Casimir bounds for a Heisenberg magnet in a field on an infinite decorated chain of five sites per cell

Site i has spin sᵢ and spin vector Sᵢ (ħ = 1). H is the sum of h over all shifts of the site numbers by multiples of 5. Enclose the ground-state energy per cell, e₀, for
  h = S₁·S₂ + 4S₁·S₃ + 4S₃·S₄ + S₃·S₅ + 4S₃·S₇ + 2S₃·S₈ + 4S₃·S₉ + 4S₄·S₈ + 4S₅·S₁₀ − 20(S₁ᶻ + S₂ᶻ + S₃ᶻ + S₄ᶻ + S₅ᶻ), with all spins 3/2

Bounds are rounded outwards (lower ones down, upper ones up). Percentages come from the rounded numbers as printed.

Giving each term its own lowest eigenvalue, e₀ ≥ −255. Larger blocks can do better, and the addition of angular momenta solves some of them. Translates of a term count as the same term.

If the spins of two groups of sites add up to p ≥ q, the scalar product of their spin vectors is at least −q(p + 1). Two groups of sites whose spins add up to p and q have, at total spin S, a scalar product of at least [S(S+1) − p(p+1) − q(q+1)]/2. When a block's field μ equals one of its allowed values of S, S(S+1)/2 − μS is least there. Allowing single bonds to take shares of the field, write h as the sum of the left sides in
  (13/3)(−S₁·S₂) ≥ −39/4
  8(−S₄ᶻ) ≥ −12
  (16/3)[S₁·S₂ − 3(S₁ + S₂)ᶻ] ≥ (16/3)[(12 − 2·(15/4))/2 − 9] = −36
  4[S₁·S₃ − (S₁ + S₃)ᶻ] ≥ 4[(2 − 2·(15/4))/2 − 1] = −15
  4[S₇·S₃ − (S₃ + S₇)ᶻ] ≥ −15
  2S₈·S₃ ≥ −2·(3/2)·(5/2) = −15/2
  4[S₈·S₄ − (S₄ + S₈)ᶻ] ≥ −15
  4[S₃·S₄ − (S₃ + S₄)ᶻ] ≥ −15
  S₃·S₅ ≥ −(3/2)·(5/2) = −15/4
  4[S₃·S₉ − (S₃ + S₉)ᶻ] ≥ −15
  2[S₁₀·S₅ − 2(S₅ + S₁₀)ᶻ] ≥ 2[(6 − 2·(15/4))/2 − 4] = −19/2
  2[S₁₀·S₅ − 3(S₅ + S₁₀)ᶻ] ≥ 2[(12 − 2·(15/4))/2 − 9] = −27/2
The shared terms add up: −13/3 + 16/3 = 1 for S₁·S₂; −8 − 4 − 4 − 4 = −20 for S₄ᶻ; −(16/3)·3 − 4 = −20 for S₁ᶻ, S₂ᶻ; −4 − 4 − 4 − 4 − 4 = −20 for S₃ᶻ; 2 + 2 = 4 for S₅·S₁₀; −2·4 − 2·6 = −20 for S₅ᶻ. So e₀ ≥ −167.

Allowing stars (a site with some of its neighbours), write h as the sum of the left sides in
  (5/9)(−S₁·S₂) ≥ −5/4
  (14/9)[S₁·S₂ − 3(S₁ + S₂)ᶻ] ≥ (14/9)[(12 − 2·(15/4))/2 − 9] = −21/2
  2[S₁₀·S₅ − 2(S₅ + S₁₀)ᶻ] ≥ −19/2
  2[S₁₀·S₅ − 3(S₅ + S₁₀)ᶻ] ≥ −27/2
  (4/3)[S₃·(S₁ + S₇) − (7/2)(S₁ + S₃ + S₇)ᶻ] ≥ (4/3)[(63/4 − 15/4 − 12)/2 − 49/4] = −49/3
  (28/15)[S₃·(S₄ + S₉) − (5/2)(S₃ + S₄ + S₉)ᶻ] ≥ (28/15)[(35/4 − 15/4 − 12)/2 − 25/4] = −91/5
  (32/15)[S₈·(S₄ + S₆ + S₁₂) − 4(S₄ + S₆ + S₈ + S₁₂)ᶻ] ≥ (32/15)[(20 − 15/4 − 99/4)/2 − 16] = −216/5
  (13/15)S₈·(S₄ + S₉ + S₁₄) ≥ −(13/15)·(3/2)·(11/2) = −143/20
  (4/15)[S₃·(S₁ + S₄ + S₇) − 4(S₁ + S₃ + S₄ + S₇)ᶻ] ≥ (4/15)[(20 − 15/4 − 99/4)/2 − 16] = −27/5
  (4/15)[S₃·(S₁ + S₇ + S₉) − 4(S₁ + S₃ + S₇ + S₉)ᶻ] ≥ −27/5
  S₈·(S₃ + S₄ + S₉ + S₁₀ + S₁₃ + S₁₄) ≥ −(3/2)·10 = −15
Here −5/9 + 14/9 = 1 for S₁·S₂; −(14/9)·3 − (4/3)·(7/2) − (32/15)·4 − (4/15)·4 − (4/15)·4 = −20 for S₁ᶻ, S₂ᶻ; 2 + 2 = 4 for S₅·S₁₀; −2·4 − 2·6 = −20 for S₅ᶻ; 4/3 + 32/15 + 4/15 + 4/15 = 4 for S₁·S₃, S₃·S₇; −(4/3)·(7/2) − (28/15)·(5/2) − (32/15)·4 − (4/15)·4 − (4/15)·4 = −20 for S₃ᶻ; 28/15 + 13/15 + 4/15 + 1 = 4 for S₃·S₄, S₃·S₉; −(28/15)·5 − (32/15)·4 − (4/15)·4 − (4/15)·4 = −20 for S₄ᶻ; 32/15 + 13/15 + 1 = 4 for S₄·S₈; 1·2 = 2 for S₃·S₈. So e₀ ≥ −4363/30 ≥ −145.4334.

Over all pairs of a group with total spin S, Σ Sᵢ·Sⱼ = [S(S+1) − Σ sᵢ(sᵢ+1)]/2. Allowing fully connected groups, write h as the sum of the left sides in
  (1/3)(−S₁·S₂) ≥ −3/4
  (4/3)[S₁·S₂ − 3(S₁ + S₂)ᶻ] ≥ (4/3)[(12 − 2·(15/4))/2 − 9] = −9
  (65/32)[S₁₀·S₅ − 2(S₅ + S₁₀)ᶻ] ≥ (65/32)[(6 − 2·(15/4))/2 − 4] = −1235/128
  (63/32)[S₁₀·S₅ − 3(S₅ + S₁₀)ᶻ] ≥ (63/32)[(12 − 2·(15/4))/2 − 9] = −1701/128
  (21/40)[S₈·(S₄ + S₉) − (5/2)(S₄ + S₈ + S₉)ᶻ] ≥ (21/40)[(35/4 − 15/4 − 12)/2 − 25/4] = −819/160
  (1/40)[S₈·(S₄ + S₁₀) − (5/2)(S₄ + S₈ + S₁₀)ᶻ] ≥ (1/40)[(35/4 − 15/4 − 12)/2 − 25/4] = −39/160
  (19/40)[S₈·(S₄ + S₆ + S₁₂) − 4(S₄ + S₆ + S₈ + S₁₂)ᶻ] ≥ (19/40)[(20 − 15/4 − 99/4)/2 − 16] = −1539/160
  (1/2)[S₃·(S₁ + S₄ + S₇) − 4(S₁ + S₃ + S₄ + S₇)ᶻ] ≥ (1/2)[(20 − 15/4 − 99/4)/2 − 16] = −81/8
  (121/40)[S₃·(S₁ + S₇ + S₉) − 4(S₁ + S₃ + S₇ + S₉)ᶻ] ≥ (121/40)[(20 − 15/4 − 99/4)/2 − 16] = −9801/160
  (39/40)S₈·(S₄ + S₉ + S₁₀ + S₁₄) ≥ −(39/40)·(3/2)·7 = −819/80
  (9/8)[S₃·S₄ + S₃·S₈ + S₄·S₈] ≥ (9/8)(3/4 − 3·(15/4))/2 = −189/32
  (7/8)[S₃·S₄ + S₃·S₈ + S₄·S₈ − (3/2)(S₃ + S₄ + S₈)ᶻ] ≥ (7/8)[(15/4 − 3·(15/4))/2 − 9/4] = −21/4
Here −1/3 + 4/3 = 1 for S₁·S₂; −(4/3)·3 − (19/40)·4 − (1/2)·4 − (121/40)·4 = −20 for S₁ᶻ, S₂ᶻ; 65/32 + 63/32 = 4 for S₅·S₁₀; −(65/32)·4 − (63/32)·6 − (1/40)·(5/2) = −20 for S₅ᶻ; 21/40 + 1/40 + 19/40 + 39/40 + 9/8 + 7/8 = 4 for S₄·S₈; 21/40 + 1/2 + 39/40 + 9/8 + 7/8 = 4 for S₃·S₄; −(21/40)·(5/2) − (1/40)·(5/2) − (19/40)·4 − (1/2)·4 − (121/40)·4 − (7/8)·3 = −20 for S₃ᶻ; −(21/40)·5 − (1/40)·(5/2) − (19/40)·4 − (1/2)·4 − (121/40)·4 − (7/8)·(3/2) = −20 for S₄ᶻ; 1/40 + 39/40 = 1 for S₃·S₅; 19/40 + 1/2 + 121/40 = 4 for S₁·S₃, S₃·S₇; 121/40 + 39/40 = 4 for S₃·S₉; 9/8 + 7/8 = 2 for S₃·S₈. So e₀ ≥ −140.4438.

Allowing bipartite blocks (two groups with every bond between them), write h as the sum of the left sides in
  (1/3)(−S₁·S₂) ≥ −3/4
  (4/3)[S₁·S₂ − 3(S₁ + S₂)ᶻ] ≥ −9
  (17/6)[S₁₀·S₅ − 2(S₅ + S₁₀)ᶻ] ≥ (17/6)[(6 − 2·(15/4))/2 − 4] = −323/24
  (7/6)[S₁₀·S₅ − 3(S₅ + S₁₀)ᶻ] ≥ (7/6)[(12 − 2·(15/4))/2 − 9] = −63/8
  (2/3)[S₈·(S₄ + S₁₀) − (5/2)(S₄ + S₈ + S₁₀)ᶻ] ≥ (2/3)[(35/4 − 15/4 − 12)/2 − 25/4] = −13/2
  (5/12)[S₈·(S₄ + S₆ + S₁₂) − 4(S₄ + S₆ + S₈ + S₁₂)ᶻ] ≥ (5/12)[(20 − 15/4 − 99/4)/2 − 16] = −135/16
  (1/2)[S₃·(S₁ + S₄ + S₇) − 4(S₁ + S₃ + S₄ + S₇)ᶻ] ≥ −81/8
  (37/12)[S₃·(S₁ + S₇ + S₉) − 4(S₁ + S₃ + S₇ + S₉)ᶻ] ≥ (37/12)[(20 − 15/4 − 99/4)/2 − 16] = −999/16
  (1/3)S₈·(S₄ + S₉ + S₁₀ + S₁₄) ≥ −(1/3)·(3/2)·7 = −7/2
  2[S₃·S₄ + S₃·S₈ + S₄·S₈] ≥ 2(3/4 − 3·(15/4))/2 = −21/2
  (7/12)[(S₃ + S₈)·(S₄ + S₉) − 2(S₃ + S₄ + S₈ + S₉)ᶻ] ≥ (7/12)[(6 − 2·12)/2 − 4] = −91/12
Here −1/3 + 4/3 = 1 for S₁·S₂; −(4/3)·3 − (5/12)·4 − (1/2)·4 − (37/12)·4 = −20 for S₁ᶻ, S₂ᶻ; 17/6 + 7/6 = 4 for S₅·S₁₀; −(17/6)·4 − (7/6)·6 − (2/3)·(5/2) = −20 for S₅ᶻ; 2/3 + 5/12 + 1/3 + 2 + 7/12 = 4 for S₄·S₈; 2/3 + 1/3 = 1 for S₃·S₅; −(2/3)·(5/2) − (5/12)·4 − (1/2)·4 − (37/12)·4 − (7/12)·4 = −20 for S₃ᶻ, S₄ᶻ; 5/12 + 1/2 + 37/12 = 4 for S₁·S₃, S₃·S₇; 1/2 + 1/3 + 2 + (7/12)·2 = 4 for S₃·S₄; 37/12 + 1/3 + 7/12 = 4 for S₃·S₉. So e₀ ≥ −841/6 ≥ −140.1667.

For an upper bound, take the state, repeated every five sites, with
  S₁ᶻ = S₂ᶻ = S₄ᶻ = S₅ᶻ = 3/2, S₃ᶻ = −3/2
A bond between separate factors of the state gives ⟨Sᵢᶻ⟩⟨Sⱼᶻ⟩. This gives ⟨h⟩ = (3/2)·(3/2) + 4·(3/2)·(−3/2) + 4·(−3/2)·(3/2) + (−3/2)·(3/2) + 4·(−3/2)·(3/2) + 2·(−3/2)·(−3/2) + 4·(−3/2)·(3/2) + 4·(3/2)·(−3/2) + 4·(3/2)·(3/2) − 20·(9/2) = −243/2 = −121.5.

Hence −140.1667 ≤ e₀ ≤ −121.5, a gap of 15% of the trial energy's depth below the spectrum's mean (at 0).